The saturation field of the spin-(½, 1) Heisenberg comb on a J₁–J₂ backbone

Each cell n ∈ ℤ has spins aₙ and bₙ of lengths ½ and 1 (ħ = 1), and

H = H₀ − h Sᶻ_total, with H₀ = Σₙ [aₙ·aₙ₊₁ + 0.5 aₙ·bₙ + 1.5 aₙ·aₙ₊₂].

Bracket h_sat, the least h at which the polarized state is a ground state.

Upper bounds are rounded up.

The polarized state has ⟨H₀⟩ = 1/4 + 0.5 × 1/2 + 1.5 × 1/4 = 0.875 per cell. A magnon (one spin lowered by a step) of momentum k costs an eigenvalue of h + T, where the Hermitian matrix T has

T_aa = −3 + cos k + 1.5 cos 2k, T_bb = −0.25, T_ab = 0.25√2.

With u = cos k, det(h + T) = h² + 3u²h + uh − 4.75h − 0.75u² − 0.25u + 1. This is h(h − 0.75) at k = 0 and h² − 2.75h + 0.5 at k = π. Over all k, the largest root in h occurs at cos k = −1/6. Below it a magnon lowers the energy, so h_sat ≥ h₁ = (29 + √694)/12 ≈ 4.61198998.

For each spin let ν = s − Sᶻ and β = S⁺/√(2s). Then, summing the quadratic form over sites, H = const + β†(h + T)β + V, with

V = Σₙ [ν(aₙ)ν(aₙ₊₁) + 0.5 ν(aₙ)ν(bₙ) + 1.5 ν(aₙ)ν(aₙ₊₂) + (h − 0.25) ν(bₙ)(ν(bₙ) − 1)/2].

Every part is nonnegative at h₁, so h_sat = h₁ exactly.

For comparison, H is the sum of the translates of

K = (1/2) (a₁·a₂ + a₂·a₃) + (1/4) (a₁·b₁ + a₂·b₂) + (3/2) a₁·a₃ − h[(1/3) (aᶻ₁ + aᶻ₂ + aᶻ₃) + (1/2) (bᶻ₁ + bᶻ₂)],

whose polarized state lies below all its states with 1, 2, 3 and 4 magnons beyond h ≈ 5.679, 3.285, 1.895 and 1.334 respectively (no larger number needs more than the highest of these), so h_sat ≤ 5.679. Adding to K the best terms that cancel between translates gives 4.61199.

With coupling g on aₙ·aₙ₊₂, the cluster a₁…a₄ confirms each h₁ as h_sat to 0.00001:

g | h₁ | reached at
−1.5 | (11 + √89)/8 ≈ 2.5542 | k = π
0.375 | (17 + √214)/12 ≈ 2.6357 | cos k = −2/3
0.75 | (41 + √1297)/24 ≈ 3.2089 | cos k = −1/3
2.25 | 6.0770 | cos k = −1/9
3 | 7.5588 | cos k = −1/12
4.5 | 10.5399 | cos k = −1/18